A ring of 26 squares around 1/3 of a flux quantum

· A B C D E ·
· F G H I J K
· L M N ○ O ·
P Q R ○ ○ S ·
T U V W X Y Z

A flux f = 1/3 threads the hole ○, and the lettered unit squares are field-free, with Neumann walls. Bound the lowest eigenvalue λ₁ of the continuum magnetic Laplacian.

Bounds, including those on the difference between two levels, are rounded outwards (lower ones down, upper ones up). Gaps and that difference come from the printed bounds.

For an upper bound, let ψ have constant modulus, and let its phase change only across the strips from the hole to the outside: O, S, W and X of length 1; DI of length 2; CHN, LMN and PQR of length 3. They cross at right angles in N, and add like resistors, to Σ1/length = 11/2, so λ₁ ≤ (2π/3)²/(26×11/2) ≤ 0.0307.

From below, split ψ into its means on the squares and a remainder, which costs at least π². That gives 1/λ₁ ≤ 1/a + 1/π², where a is the lowest level of the squares' graph Laplacian, with the phase 2π/3 on VW. Less 0.0167, that matrix has these Gaussian pivots:

square | neighbours | diagonal | pivot
A | B F | 1.9833 | 1.983
B | A C G | 2.9833 | 2.479
C | B D H | 2.9833 | 2.580
D | C E I | 2.9833 | 2.596
E | D J | 1.9833 | 1.598
F | A G L | 2.9833 | 2.358
G | B F H M | 3.9833 | 2.852
H | C G I N | 3.9833 | 2.986
I | D H J | 2.9833 | 1.997
J | E I K O | 3.9833 | 2.518
K | J | 0.9833 | 0.586
L | F M Q | 2.9833 | 2.418
M | G L N R | 3.9833 | 2.880
N | H M | 1.9833 | 0.909
O | J S | 1.9833 | 1.222
P | Q T | 1.9833 | 1.983
Q | L P R U | 3.9833 | 2.860
R | M Q V | 2.9833 | 1.748
S | O Y | 1.9833 | 1.134
T | P U | 1.9833 | 1.356
U | Q T V | 2.9833 | 1.354
V | R U W | 2.9833 | 0.914
W | V X | 1.9833 | 0.889
X | W Y | 1.9833 | 0.859
Y | S X Z | 2.9833 | 1.020
Z | Y | 0.9833 | 0.0029

All 26 are positive, so a > 0.0167 and λ₁ ≥ 0.0166. On Crouzeix–Raviart triangles of diameter h:

h | edges | Liu's bound | linear Ritz | gap/Ritz | time
1 | 173 | 0.0179 | 0.0215 | 17% | 20 ms
1/2 | 658 | 0.0188 | 0.0203 | 7.4% | 40 ms
1/4 | 2564 | 0.01928 | 0.01985 | 2.9% | 60 ms
1/8 | 10120 | 0.01944 | 0.01968 | 1.2% | 0.3 s

Given Liu's bound on a higher level, Lehmann–Goerisch with quartic elements encloses two.

f | graph bound | given | λ₁ | λ₂ | strips' bound
1/10 | 0.00164 | λ₃ ≥ 0.24 | 0.001932 to 0.001933 | 0.1689 to 0.1690 | π²/3575 ≤ 0.00277
1/5 | 0.00646 | λ₃ ≥ 0.269 | 0.007565 to 0.007567 | 0.1416 to 0.1417 | 4π²/3575 ≤ 0.0111
3/10 | 0.0138 | λ₃ ≥ 0.297 | 0.01625 to 0.01626 | 0.1161 to 0.1162 | 9π²/3575 ≤ 0.0249
1/3 | 0.0166 | λ₃ ≥ 0.305 | 0.01955 to 0.01956 | 0.1085 to 0.1086 | 4π²/1287 ≤ 0.0307
2/5 | 0.0222 | λ₃ ≥ 0.318 | 0.02600 to 0.02601 | 0.09590 to 0.09591 | 16π²/3575 ≤ 0.0442
9/20 | 0.0253 | λ₃ ≥ 0.324 | 0.02970 to 0.02971 | 0.08956 to 0.08957 | 81π²/14300 ≤ 0.0560
1/2 | 0.0266 | λ₃ ≥ 0.326 | 0.03114 to 0.03115 | 0.08723 to 0.08725 | π²/143 ≤ 0.0691

At f = 1/2 they avoid crossing by 0.0560 to 0.0562, and the lower quartic state has these probabilities, in percent and uncertified:

   ·  5.8  5.6  5.2  4.5  4.0    ·
   ·  5.7  5.5  5.1  4.2  3.3  3.2
   ·  5.4  5.2  5.2    ○  1.7    ·
 5.2  5.0  4.5    ○    ○  0.4    ·
 5.1  4.6  3.5  1.7  0.4 <0.1 <0.1